Bounds on the magnetization curve of the spin-1/2 Heisenberg antiferromagnet on the stacked honeycomb lattice, J = (1, 1)

Spins 1/2 sit on the infinite stacked honeycomb lattice (identical layers directly above each other). Its 3D cell has two sites (A1, A2), and A2(−1,0,0) is A2 shifted by (−1,0,0) cells. Each cell's five bonds form two symmetry classes:
class 1, J₁ = 1: A1–A2, A1–A2(−1,0,0), A1–A2(0,−1,0) (in a layer, making sheets)
class 2, J₂ = 1: A1–A1(0,0,1), A2–A2(0,0,1) (between layers, making chains)
H = Σ J Sᵢ·Sⱼ − h Σ Sᶻᵢ counts each bond once, with ħ = 1. Bound the ground-state energy per site e at every h ≥ 0, and the field h* at which all spins become polarized.

Decimal bounds and ranges are rounded outwards (lower ends down, upper ends up). Gaps come from the rounded bounds.

Let c₁, c₂ be the mean of ⟨S·S⟩ over each class, and m that of ⟨Sᶻ⟩. Then e = (3/2)c₁ + c₂ − hm. A piece with total spin T has Tᶻ ≤ T, so any rising line under its levels, plotted against T, is an operator inequality in Tᶻ. Averaged over the piece's symmetry copies, it holds for these means in any state. S₁, S₂, … are a piece's spins as listed, and a sum of spins shares its letter with its quantum number.

The bond A1–A2 has levels −3/4, 1/4 at T = 0, 1, so c₁ ≥ max[−3/4, 2m − 3/4].
The bond A1–A1(0,0,1) likewise gives c₂ ≥ max[−3/4, 2m − 3/4].
(a) On the five-arm star {A1, A2, A1(0,0,1), A1(0,0,−1), A2(−1,0,0), A2(0,−1,0)}, K = S₂+…+S₆ and T = S₁+K give S₁·K = (1/2)T(T+1) − (1/2)K(K+1) − 3/8. Its lowest level for each T is −3/4, −5/4, −7/4, 5/4 at T = 0, 1, 2, 3, and Tᶻ averages to 6m. So
  3c₁ + 2c₂ ≥ max[−7/4, 18m − 31/4].
(b) On the square {A1, A2(0,0,1), A2, A1(0,0,1)} (opposite corners first), K = S₁+S₂, L = S₃+S₄ and T = K+L give K·L = (1/2)T(T+1) − (1/2)L(L+1) − (1/2)K(K+1). Its lowest level for each T is −2, −1, 1 at T = 0, 1, 2, and Tᶻ averages to 4m. So
  2c₁ + 2c₂ ≥ max[−2, 4m − 2, 8m − 3].

Minimizing e under these, with c₁ ≤ 1/4, c₂ ≤ 1/4 and |m| ≤ 1/2, gives a broken line:
h | optimal c₁, c₂ | optimal m | e ≥
0 to 3 | −5/12, −1/4 | 1/6 | −7/8 − (1/6)h
3 to 5 | −1/4, −1/4 | 1/4 | −5/8 − (1/4)h
above 5 | 1/4, 1/4 | 1/2 | 5/8 − (1/2)h
As e is concave in h, and its slope is at least −1/2, only the corners need proof, each by a positive combination of the inequalities:
  h = 0: e = (1/2)(3c₁ + 2c₂) ≥ −7/8
  h = 3: e = (1/2)(c₁ − 2m) + (c₁ + c₂ − 2m) ≥ −3/8 − 1 = −11/8
  h = 5: e = (3/2)(c₁ − 2m) + (c₂ − 2m) ≥ −9/8 − 3/4 = −15/8

Trial states give upper bounds. In the cone state the spins have azimuth 0° at A1, 180° at A2, advancing by 0°, 0° and 180° per cell along the axes, and one polar angle θ. So e ≤ −(5/8) sin²θ + (5/8) cos²θ − (1/2)h cos θ, which is least at cos θ = (1/5)h, up to 1.
State 1 has all spins up: c₁ = 1/4, c₂ = 1/4 and m = 1/2, so e ≤ 5/8 − (1/2)h.

The pieces are added one at a time below. Gaps are relative to 0.625, the size of the trial energy at h = 0. The last column is what the inequalities allow once e is at most the trial energy, before that is rounded.
h | e ≥ from bonds | with (a) | with (b) | e ≤ | gap | m over its saturated value
0 | −1.875 | −0.875 | −0.875 | −0.625 (cone) | 40% | ≤ 0.50
1 | −1.875 | −1.075 | −1.042 | −0.675 (cone) | 59% | ≤ 0.60
2 | −1.875 | −1.275 | −1.209 | −0.825 (cone) | 61% | ≤ 0.70
3 | −1.875 | −1.475 | −1.375 | −1.075 (cone) | 48% | 0.13 to 0.80
4 | −1.875 | −1.675 | −1.625 | −1.425 (cone) | 32% | 0.27 to 0.90

Above h = 5 the lower bound equals the polarized state's energy, so h* ≤ 5. The cone is lower than that state up to h = 5. So h* = 5 exactly.